The hyperfine ground state of a copper complex with 12 nuclei

A spin 1/2, S₁, has H = Σ A S₁·I (model values, MHz) with 2 × ³¹P (I = 1/2, A = 24), 1 × ¹H (I = 1/2, A = 5), 8 × ³⁵Cl (I = 3/2, A = 3) and 1 × ⁶³Cu (I = 3/2, A = −60). Bound the lowest energy E₀.

Bounds are rounded outwards (lower ones down, upper ones up), term by term in the sums for δ. Errors come from the printed bounds.

E₀ is at least the sum of the minima of H's parts, and for spins a ≤ b a dot product lies between −a(b+1) and ab. Nucleus by nucleus, E₀ ≥ −2×24×(1/2)×(1/2 + 1) − 5×(1/2)×(1/2 + 1) − 8×3×(1/2)×(3/2 + 1) − 60×(1/2)×(3/2) = −114.75.

Call the groups' total spins S₂ to S₅. A star of bonds has no sign problem, so by Perron–Frobenius the ground state has each at its largest size, K = 2×1/2 = 1 for S₂, 1/2 for S₃, 8×3/2 = 12 for S₄ and 3/2 for S₅. Lieb–Mattis gives its total spin, S = |1 + 1/2 + 12 − 3/2 − 1/2| = 23/2. The collinear state gives E₀ ≤ −(1/2)×(24×1 + 5×1/2 + 3×12 + 60×3/2) = −76.25, and group by group E₀ ≥ −24×(1/2)×(1 + 1) − 5×(1/2)×(1/2 + 1) − 3×(1/2)×(12 + 1) − 60×(1/2)×(3/2) = −92.25.

Slice the couplings into nested layers, each with one coupling to a sum of spins S(…):
  19 S₁·S₂ ≥ −19×(1/2)×(1 + 1) = −19
  2 S₁·S(2,3) ≥ −2×(1/2)×(3/2 + 1) = −2.5
  3 S₁·S(2,3,4) ≥ −3×(1/2)×(27/2 + 1) = −21.75
  −60 S₁·S₅ ≥ −60×(1/2)×(3/2) = −45
So E₀ ≥ −88.25.

The negative couplings give at least −45, and the positive ones can be treated better. For spin 1/2 and A > 0 the ground state has every group up and the central spin down, mixed with single flip-flops. Its energy is −ΣAK/2 − δ, where the secular equation reads δ = Σ A²K/(2ΣAK + 2δ − A). Here 2ΣAK = 125 and A²K = 24²×1 = 576, 5²×1/2 = 12.5, 3²×12 = 108. The right side falls with δ, so upper and lower bounds alternate, starting from half the largest A:
  δ ≤ 12 gives δ ≥ 576/125 + 12.5/144 + 108/146 ≥ 4.608 + 0.086 + 0.739 = 5.433
  δ ≥ 5.433 gives δ ≤ 576/111.866 + 12.5/130.866 + 108/132.866 ≤ 5.15 + 0.096 + 0.813 = 6.059
  δ ≤ 6.059 gives δ ≥ 576/113.118 + 12.5/132.118 + 108/134.118 ≥ 5.092 + 0.0946 + 0.8052 = 5.9918
  δ ≥ 5.9918 gives δ ≤ 576/112.9836 + 12.5/131.9836 + 108/133.9836 ≤ 5.0981 + 0.0948 + 0.8061 = 5.999
So E₀ ≥ −45 − (125/4 + 5.999) = −82.249.

From above, couple spins of sizes a and b to c (a ⊗ b → c), step by step. In a coupled state Sᵢ acts as gᵢS(X) (projection theorem), with g = 1 at first. Joining X to Y adds the energy G times the product S(X)·S(Y), where G = Σ A gᵢgⱼ over the bonds between them:
  Align S(1,5) to 2: g = 1/4 for spin 1/2 and 3/4 for spin 3/2, inner bonds −60×0.75 = −45.
  Align S(3,4) to 25/2: g = 1/25 for spin 1/2 and 24/25 for spin 12.
  S(1,5) with S₂, 2 ⊗ 1 → 1: product (2 − 6 − 2)/2 = −3, G = 24×(1/4) = 6, energy −18; g scales by (6 − 3)/2 = 3/2 and −1/2.
  S(1,2,5) with S(3,4), 1 ⊗ 25/2 → 23/2: product (143.75 − 2 − 168.75)/2 = −13.5, G = 5×(1/25)×(3/8) + 3×(3/8)×(24/25) = 1.155, energy −15.5925.
So E₀ ≤ −45 − 18 − 15.5925 = −78.5925, with S = 23/2.

Diagonalizing 35 states certifies −81.099 ≤ E₀ ≤ −81.098 MHz. Measured from the upper end, and relative to the 4.848 that it gains below the collinear state, the errors are 694% for nuclei, 230% for groups, 148% for layers, 24% for δ and 52% for the coupled state. At total Sᶻ = 23/2, ⟨Sᶻ⟩ ≈ −0.425 for S₁, 0.851 for S₂, 0.490 for S₃, 11.907 for S₄ and −1.323 for S₅.